Bounds on the lowest ²B₂ and ⁴B₂ levels of Be₂H⁶⁺ (isosceles triangle with apex angle 120°, R = 0.8 bohr)

Three electrons move in the continuum around fixed nuclei: Be(1) and Be(2) are each a distance R from H, at an angle of 120°, where R = 0.8. In atomic units Ĥ = h₁ + h₂ + h₃ + 1/r₁₂ + 1/r₁₃ + 1/r₂₃, with h = −∇²/2 − 4/r_Be(1) − 1/r_H − 4/r_Be(2). Energies omit the nuclear repulsion, 2·4/0.8 + 16/1.3856 ≈ 21.547. The point group is C2v, with Be(1) at (0, 0.69, −0.04), H at (0, 0, 0.36) and Be(2) at (0, −0.69, −0.04). In each of the sectors ²B₂ (transforming like y) and ⁴B₂, the levels are E₀ ≤ E₁ ≤ …, with each multiplet counted once. Enclose E₀.

Bounds are rounded outwards (lower ones and ρ down, upper ones up). Percentage gaps come from the printed numbers.

The simplest bound unites the centres. With the hydrogen-like g_A = −∇²/2 − 9/r_A, h = (4/9)g_Be(1) + (1/9)g_H + (4/9)g_Be(2), so dropping the repulsion and filling each g's shells gives at least −91.125 for doublets (1s² 2s) and −60.75 for quartets (1s 2s 2p). The states of h below −2.1 are counted by the eigenvalues above 1 of its Birman–Schwinger kernel. Expanding that in 1950 Sturmians, with a bound on the rest, shows that eigenvalue number 28 is at most 0.973, so there are only 27: 11×a₁ + 7×b₂ + 6×b₁ + 3×a₂. Gaussian orbitals |i⟩ approximate those, and 6×a₁ + 3×b₁ + 3×b₂ + a₂ more allow for correlation. Bounds on their residuals prove h ≥ Σ eᵢ|i⟩⟨i| − 2.1(1 − P), where P projects on all 40. These are the main ones used below, with their radius about the centre of charge, their mean inverse distance from each kind of centre (which shows where they sit) and their e:

orbital | √⟨r²⟩ | ⟨1/r_Be(1)⟩ | ⟨1/r_H⟩ | e
1a₁ | 0.743 | 2.26 | 1.45 | −12.544
1b₂ | 0.797 | 2.46 | 1.25 | −11.902
2a₁ | 0.855 | 1.37 | 2.05 | −6.793
1b₁ | 1.05 | 1.01 | 1.11 | −5.983
3a₁ | 1.0 | 1.12 | 1.05 | −5.939
4a₁ | 1.5 | 0.86 | 0.83 | −4.879
2b₂ | 1.3 | 0.96 | 0.94 | −4.561
1a₂ | 1.3 | 0.95 | 0.86 | −4.490
5a₁ | 1.6 | 0.69 | 0.78 | −3.619

Without repulsion a configuration has its bare energy, the sum of its e. Bazley's projection restores part of the repulsion: by Cauchy–Schwarz, 1/r₁₂ is at least the operator that is (Q r₁₂ Q)⁻¹ on a set Q of orbital pairs and 0 elsewhere. One use of it is to split Ĥ into pairs, as half the sum of hᵢ + hⱼ + 2/rᵢⱼ. Each term is then above −22.906 (³B₂) as a triplet and −23.042 (¹A₁) as a singlet. That gives (3/4)(−22.906 − 23.042) ≥ −34.461 for doublets, which have on average 3/2 pairs of each kind, and (3/2)(−22.906) ≥ −34.359 for quartets, whose three pairs are all triplets. With the three projected repulsions kept together, a state with an electron outside P is only known to lie above the other two electrons' bound plus that electron's −2.1. That is a ceiling on the bounds, at −23.922 − 2.1 = −26.022 for doublets and −23.669 − 2.1 = −25.769 for quartets. With all pairs in Q, the sectors with the lowest bounds are:

sector | lowest configuration | bare | configurations | E₀ ≥
²B₂ | (1a₁)² 1b₂ | −12.544 − 12.544 − 11.902 = −36.990 | 5414 | −33.316
²A₁ | 1a₁ (1b₂)² | −12.544 − 11.902 − 11.902 = −36.348 | 5701 | −32.624
²B₁ | (1a₁)² 1b₁ | −12.544 − 12.544 − 5.983 = −31.071 | 5245 | −28.084
²A₂ | 1a₁ 1b₂ 1b₁ | −12.544 − 11.902 − 5.983 = −30.429 | 4960 | −27.758
⁴B₂ | 1a₁ 1b₂ 2a₁ | −12.544 − 11.902 − 6.793 = −31.239 | 2512 | −28.453
⁴A₂ | 1a₁ 1b₂ 1b₁ | −12.544 − 11.902 − 5.983 = −30.429 | 2402 | −27.862
⁴A₁ | 1a₁ 1b₂ 2b₂ | −12.544 − 11.902 − 4.561 = −29.007 | 2519 | −26.713
⁴B₁ | 1a₁ 1b₂ 1a₂ | −12.544 − 11.902 − 4.490 = −28.936 | 2447 | −26.573

The next bare energies in ²B₂ are 1a₁ 1b₂ 2a₁ at −31.239, 1a₁ 1b₂ 3a₁ at −30.385 and (1a₁)² 2b₂ at −29.649. The next bare energies in ⁴B₂ are 1a₁ 1b₂ 3a₁ at −30.385, 1a₁ 1b₂ 4a₁ at −29.325 and 1a₁ 1b₂ 5a₁ at −28.065. With Q limited to pairs of the lowest orbitals (37 s in all), the ceiling and the first two levels' bounds are:

orbitals | ²B₂ ceiling | E₀ ≥ | E₁ ≥ | ⁴B₂ ceiling | E₀ ≥ | E₁ ≥
2 | −26.088 | −33.684 | −30.510 | −25.816 | −30.510 | −29.656
3 | −26.083 | −33.631 | −29.641 | −25.801 | −29.641 | −28.680
4 | −26.081 | −33.628 | −29.641 | −25.801 | −29.641 | −28.680
6 | −26.062 | −33.577 | −28.524 | −25.789 | −28.666 | −27.953
9 | −26.061 | −33.546 | −28.427 | −25.786 | −28.621 | −27.896
13 | −26.059 | −33.540 | −28.400 | −25.786 | −28.604 | −27.890
27 | −26.054 | −33.512 | −28.356 | −25.782 | −28.570 | −27.842
33 | −26.041 | −33.453 | −28.246 | −25.775 | −28.493 | −27.779
40 | −26.022 | −33.316 | −28.182 | −25.769 | −28.453 | −27.740

For a normalized ψ of K symmetrized correlated Gaussians, λ = ⟨Ĥ⟩ is an upper bound and r = (Ĥ − λ)ψ is the residual. If λ < ρ ≤ E₁, then (Ĥ − E₀)(Ĥ − ρ) ≥ 0, which gives Temple's E₀ ≥ λ − ‖r‖²/(ρ − λ). Even with half its kinetic energy, h is certified to stay above −23. So with T the electrons' kinetic energy and any s > 0, Ĥ + c ≥ (T + s)/2 for c = 69 + s/2. Dividing the product by Ĥ + c discounts the residual's short wavelengths, and gives the weighted bound E₀ ≥ λ − μ(ρ + c)/(ρ − λ) for a certified μ ≥ 2⟨r|(T + s)⁻¹|r⟩. Both norms are rounded up far enough to cover the rounding of λ.

²B₂ has ρ = −28.182, s = 20 and c = 79:

K | λ | ‖r‖² | μ | Temple's bound | weighted bound | seconds
2 | −31.677 | 187 | 1.97 | −85.2 | −60.322 | 0.1
4 | −32.709 | 144 | 0.678 | −64.6 | −40.320 | 0.3
8 | −32.979 | 113 | 0.246 | −56.6 | −35.586 | 0.8
16 | −33.083 | 62.4 | 0.0709 | −45.9 | −33.819 | 2.3
32 | −33.115 | 39.6 | 0.0212 | −41.15 | −33.334 | 6.5
64 | −33.1238 | 20.6 | 0.00518 | −37.30 | −33.1771 | 21
128 | −33.1257 | 10.4 | 0.00113 | −35.23 | −33.1374 | 85

In the last row ρ − λ = 4.9437, so the weighted bound subtracts 0.00113·50.818/4.9437 ≤ 0.0117.

⁴B₂ has ρ = −27.74, s = 20 and c = 79:

K | λ | ‖r‖² | μ | Temple's bound | weighted bound | seconds
2 | −27.687 | 153 | 0.858 | no bound | no bound | 0.1
4 | −28.012 | 106 | 0.433 | −417.8 | −109.614 | 0.3
8 | −28.245 | 88.8 | 0.243 | −204.1 | −52.911 | 0.7
16 | −28.358 | 67.5 | 0.0969 | −137.6 | −36.396 | 1.9
32 | −28.399 | 33.2 | 0.0275 | −78.8 | −30.539 | 5.7
64 | −28.410 | 17.0 | 0.00640 | −53.8 | −28.900 | 20
128 | −28.413 | 8.57 | 0.00157 | −41.2 | −28.533 | 74

In the last row ρ − λ = 0.673, so the weighted bound subtracts 0.00157·51.26/0.673 ≤ 0.120.

Here are the lower bounds together. In brackets is each one's gap to the best upper bound, relative to the ionization energy (the ion's ground energy, from a separate trial function, less this level's upper bound: −23.897 + 33.125 = 9.228 for ²B₂) and the mean electron repulsion (2.733 for ⁴B₂).

method | ²B₂ | ⁴B₂
united centres | −91.125 (629%) | −60.75 (1183%)
bare | −36.990 (42%) | −31.239 (103%)
pairs | −34.461 (14%) | −34.359 (218%)
Bazley, 40 orbitals | −33.316 (2.1%) | −28.453 (1.5%)
Temple | −35.23 (23%) | −41.2 (468%)
weighted | −33.1374 (0.13%) | −28.533 (4.4%)
E₀ ∈ | [−33.1374, −33.1257] | [−28.453, −28.413]

⁴B₂ − ²B₂ is in [4.6727, 4.7244], and the first row whose bound on ⁴B₂ proves that order is "bare". Adding at least 21.547 for the centres puts ²B₂ above −11.591, at least 10.006 above separated ground-state Be²⁺ + Be³⁺ + H⁺ (at most −(4 − 5/16)² − 8 ≤ −21.597, by a screened 1s² trial function). Adding at least 21.547 for the centres puts ⁴B₂ above −6.906, at least 9.594 above separated ground-state Be³⁺ + Be³⁺ + H (−8 − 8 − 1/2 = −16.5). The lowest doublet is ²B₂, as the same methods give ²A₁ ≥ −32.624, ²B₁ ≥ −28.084 and ²A₂ ≥ −27.758. The lowest quartet is ⁴B₂, as the same methods give ⁴A₂ ≥ −27.862, ⁴A₁ ≥ −26.713 and ⁴B₁ ≥ −26.573. The last trial functions have these means, which are not bounds (Σ runs over the electrons or their pairs, and equivalent centres are averaged):

state | kinetic energy | r₁₂ | Σ1/rᵢⱼ | Σ1/r_Be(1) | Σ1/r_H
²B₂ | 21.018 | 1.13 | 3.707 | 6.718 | 4.106
⁴B₂ | 20.782 | 1.26 | 2.733 | 5.924 | 4.539